Bose–Hubbard model on the nbo net at filling 3/4

Each site of the infinite nbo net (the face and edge centres of a cubic lattice, with square-planar bonds) holds any number of bosons, n = b†b. A site has 4 neighbours.
H = −Σ_⟨ij⟩ K_ij + Σ u_i, with K_ij = b_i†b_j + h.c. and u = 15n(n − 1).
Bound e, the lowest energy per site at mean density ⟨n⟩ = 3/4.

Bounds and percentage ranges are rounded outwards (lower ends down, upper ends up). Gaps and other percentages come from the printed numbers.

Anderson's bound writes H as a sum of overlapping cluster Hamiltonians h, each at least its lowest level. A chemical potential handles the density: replacing u by v = u − 2n shifts e by −1.5. Each h conserves N = Σ n, so small N can be diagonalized (levels at or near the minimum are rounded down, to certified floors). For the tail of large N, h is bounded by a sum of one-site floors, since ±K_ij ≤ n_i + n_j.
A bond has h = −K₁₂ + ¼(v₁ + v₂). On |1, 1⟩, |2, 0⟩ (symmetrized) it is [−1, −2; −2, 13/2]. For N = 0…2 the lowest levels are 0, −1.5001, −1.5001. For whole n the floor is 3.75n² − 5.25n ≥ 5n − 6.5 on each end, so h ≥ 5N − 13, which is at least 2 from N = 3 on. So e ≥ 1.5 + 2 × (−1.5001) ≥ −1.501.

For the star of bonds around a site, let h be 0.51u − 0.95n at the centre, plus the mean of 0.49u − 0.43n − 2K over its 4 neighbours. For N = 0…6 the lowest levels are 0, −1.614, −2.081, −2.3064, −2.3057, −1.954, 1.093. For whole n the floor is 7.65n² − 10.6n ≥ 3n − 5.95 on the centre and 1.8375n² − 2.445n ≥ 3n − 3.6075 on each of 4 tips, so h ≥ 3N − 20.38, which is at least 0.62 from N = 7 on. The stars add up to H with u replaced by u − 1.38n, so e ≥ 1.035 − 2.3064 ≥ −1.272.

Trial states bound e from above. The best Gutzwiller product of one-site states that was found has probabilities P(0), P(1), … ≈ 0.258, 0.734, 0.008, <0.001, … with |⟨b⟩| = 0.54. From its unrounded amplitudes, on-site energy 0.243 and hopping −1.186 give e ≤ −0.943. Products of clusters of 2 sites, holding 1/4 of the bonds, give −0.972. Those of 4 sites, holding 3/8 of the bonds, give −0.987.

In the table, a cluster's bonds first have equal weights within a class, each with its share of its ends. Then each u, n and bond gets its own weight. The chemical potential is optimized for every entry. Sectors up to the listed N are certified one by one, on symmetric states, which hold the lowest level by Perron–Frobenius. A double star is a bond and every bond that touches it. Gaps from the reweighted bounds to −0.987 are relative to T = 1.24, the size of the hopping energy in the cluster product.
clusters | sites | N ≤ | states in the largest sector | e ≥ (equal) | e ≥ (reweighted) | gap | seconds
bonds | 2 | 24 | 13 | −1.501 | −1.501 | 41% | 0.08
stars | 5 | 8 | 53 | −1.287 | −1.271 | 23% | 0.1
hexagons | 6 | 10 | 280 | −1.269 | −1.269 | 23% | 0.1
double stars | 8 | 12 | 2130 | −1.241 | −1.211 | 18% | 0.8

Once averaged over the lattice's symmetries, a state has the same ⟨n⟩, ⟨u⟩ and ⟨K⟩ throughout each class, and reweighting exploits that. The optimum of the equally weighted double stars has these uncertified averages:
part | averages | its best share of the class's u or K
α: 2 sites of degree 4 | ⟨n⟩ = 0.75, ⟨u⟩ = 0.301 | 0.66
β: 6 sites of degree 1 | ⟨n⟩ = 0.75, ⟨u⟩ = 0.308 | 0.34
1 bond α–α | ⟨K⟩ = 0.58 | 0.30
6 bonds α–β | ⟨K⟩ = 0.80 | 0.70
After reweighting, ⟨u⟩ = 0.302 on sites and ⟨K⟩ = 0.76 on bonds. Leaving the weights of n, of u or of the bonds unoptimized gives −1.213, −1.217 or −1.241. With all weights free, also making equivalent sites agree on every P(n) up to n = 4 adds nothing visible. At the reweighted optimum (−1.211) the 8-site cluster has N = 6, and P(n) ≈ 0.260, 0.730, 0.010, <0.001, … on a site of degree 4, against 0.259, 0.733, 0.008, <0.001, … in the cluster product. Thus −1.211 ≤ e ≤ −0.987, and the Gutzwiller bound is too high by 3.5% to 22% of T.

With the hopping scaled by s, using reweighted double stars:
s | e ≥ | Gutzwiller e ≤ | its largest |⟨b⟩|
1/4 | −0.243 | −0.197 | 0.46
1/2 | −0.527 | −0.417 | 0.48
3/4 | −0.851 | −0.664 | 0.51
5/4 | −1.607 | −1.258 | 0.58
3/2 | −2.037 | −1.615 | 0.61
2 | −2.993 | −2.455 | 0.68
As e is concave in s, the true hopping energy at s = 1 is at least (−2.993 + 0.987)/1 = −2.006 and at most (−0.987 + 0.243)/0.75 = −0.992.